A one-dimensional cluster A₃B₂ with contact forces

The real line holds three bosons A of mass 2 and two bosons B of mass 3. H = Σpᵢ²/2mᵢ + Σgᵢⱼδ(xᵢ − xⱼ) over ten pairs (ħ = 1), where g(AA) = −1, g(AB) = −2 and g(BB) = 1. Is A₃B₂ stable, and where is the bottom E of its spectrum?

Decimal bounds, including those on the margin of stability, are rounded outwards (lower ones down, upper ones up). Percentages come from the printed bounds.

A pair of reduced mass μ has the cusp exp(−κ|x|), with κ = −μg: κ(AA) = 1 × 1 = 1, κ(AB) = 2 × 6/5 = 12/5 and κ(BB) = −1 × 3/2 = −3/2. So A₂ is bound at −½ × 1 × 1 = −1/2 and AB is bound at −½ × 12/5 × 2 = −12/5.

Hall–Post: the internal kinetic energy is the sum of the pairs' relative ones with weights (mᵢ + mⱼ)/12, and each weight divides that pair's energy. Dropping the BB repulsion leaves E ≥ −3 × (1/2)/(1/3) − 6 × (12/5)/(5/12) = −1953/50 = −39.0600.

Barta: E is at least the least Hψ/ψ of any positive ψ. The product ψ of the ten cusps cancels every δ, and decays in each gap at the rate a = Σκ of the pairs spanning it. With vᵢ = −∂ᵢ ln ψ/mᵢ, the six orderings up to reflection have
ordering | a | v | Hψ/ψ = −Σ½mv² | probability
AAABB | 34/5, 58/5, 72/5, 57/10 | −17/5, −12/5, −7/5, 29/10, 19/10 | −289/25 − 144/25 − 49/25 − 2523/200 − 1083/200 = −3731/100 | 0.0988
AABAB | 34/5, 58/5, 77/10, 57/10 | −17/5, −12/5, 13/10, 1, 19/10 | −289/25 − 144/25 − 507/200 − 1 − 1083/200 = −2627/100 | 0.1849
AABBA | 34/5, 58/5, 77/10, 34/5 | −17/5, −12/5, 13/10, 3/10, 17/5 | −289/25 − 144/25 − 507/200 − 27/200 − 289/25 = −631/20 | 0.1550
ABAAB | 34/5, 77/10, 77/10, 57/10 | −17/5, −3/10, 0, 1, 19/10 | −289/25 − 27/200 − 1 − 1083/200 = −1811/100 | 0.2785
ABABA | 34/5, 77/10, 77/10, 34/5 | −17/5, −3/10, 0, 3/10, 17/5 | −289/25 − 27/200 − 27/200 − 289/25 = −2339/100 | 0.1167
BAAAB | 57/10, 77/10, 77/10, 57/10 | −19/10, −1, 0, 1, 19/10 | −1083/200 − 1 − 1 − 1083/200 = −1283/100 | 0.1661
The least value, in AAABB, proves E ≥ −3731/100 = −37.3100. The probabilities go as 1/Πa, halved for ABABA and BAAAB with no separate mirror image, and averaging with their unrounded values gives E ≤ −23.3381.

The v need not be a gradient. Squaring ∂ᵢ + mᵢvᵢ proves E ≥ −max Σ½mv² whenever the separation speeds of two neighbours, before and after their exchange, add up to at least −2g: 2 for AA, 4 for AB and −2 for BB. The optimum rounds to this, with v reversed and negated in mirror images.
ordering | v | Σ½mv²
AAABB | −2.92, −1.92, −0.92, 2.41, 1.41 | 24.7535
AABAB | −3.2, −2.2, 0.53, 1.2, 2.28 | 24.73895
AABBA | −3.02, −2.02, 1.16, 0.16, 3.08 | 24.744
ABAAB | −3.4, −1.15, 0.12, 1.12, 2.58 | 24.79715
ABABA | −3.36, −0.82, 0, 0.82, 3.36 | 24.5964
BAAAB | −2.75, −1, 0, 1, 2.75 | 24.6875
In AABBA, for instance, AA has 2 × 1 = 2, AB has 3.18 + 0.82 = 4 with ABABA, BB has 2 × (−1) = −2 and BA has 2.92 + 1.08 = 4 with AABAB. Hence E ≥ −24.79715.

For an upper bound, let the rate in a gap depend freely on the two groups that it separates: a = 6.5 for A–A₂B₂, 6.8 for B–A₃B, 11 for A₂–AB₂, 8.8 for AB–A₂B and 13.4 for B₂–A₃.
ordering | probability | v | Σ½mv² | contacts Σga
AAABB | 0.1262 | −3.25, −2.25, −1.2, 2.2, 34/15 | 32.03 | −6.5 − 11 − 26.8 + 6.8 = −37.5
AABAB | 0.1922 | −3.25, −2.25, 11/15, 1, 34/15 | 25.14 | −6.5 − 22 − 17.6 − 13.6 = −59.7
AABBA | 0.2010 | −3.25, −2.25, 11/15, 23/30, 3.25 | 27.88 | −6.5 − 22 + 8.8 − 13 = −32.7
ABAAB | 0.2402 | −3.25, −23/30, 0, 1, 34/15 | 20.15 | −13 − 17.6 − 8.8 − 13.6 = −53
ABABA | 0.1256 | −3.25, −23/30, 0, 23/30, 3.25 | 22.89 | −13 − 17.6 − 17.6 − 13 = −61.2
BAAAB | 0.1148 | −34/15, −1, 0, 1, 34/15 | 17.41 | −13.6 − 8.8 − 8.8 − 13.6 = −44.8
The unrounded entries give E ≤ −24.1485, and sums of 3, 8 and 24 such functions, with identical particles told apart and then symmetrized, give −24.2015, −24.3508 and −24.3797 (4.7 s).

Against E ≤ −24.3797, relative gaps are 60% for Hall–Post, 53% for Barta and 1.4% for the unrounded v, whose bound is −24.7329 (20 ms). Dropping the BB repulsion lowers that to −27.317. Uncertified, the optimum's multipliers (and the trial state) give probability 0.211 (0.233) to ABAAB, 0.200 (0.204) to AABAB and 0.221 (0.198) to AABBA, the trial state's three likeliest orderings, while ⟨δ⟩ is 2.99 (2.99) for AA, 3.55 (3.52) for AB and 2.15 (2.44) for BB.

The same bound on the fragments gives thresholds of at least −13.2261 for B + A₃B, at least −12.6013 for A + A₂B₂, at least −9.0442 for AB + A₂B, at least −5.0908 for A₂ + AB₂ and −2 for B₂ + A₃. So A₃B₂ is stable, by at least 11.1536, or about 46% of |E|.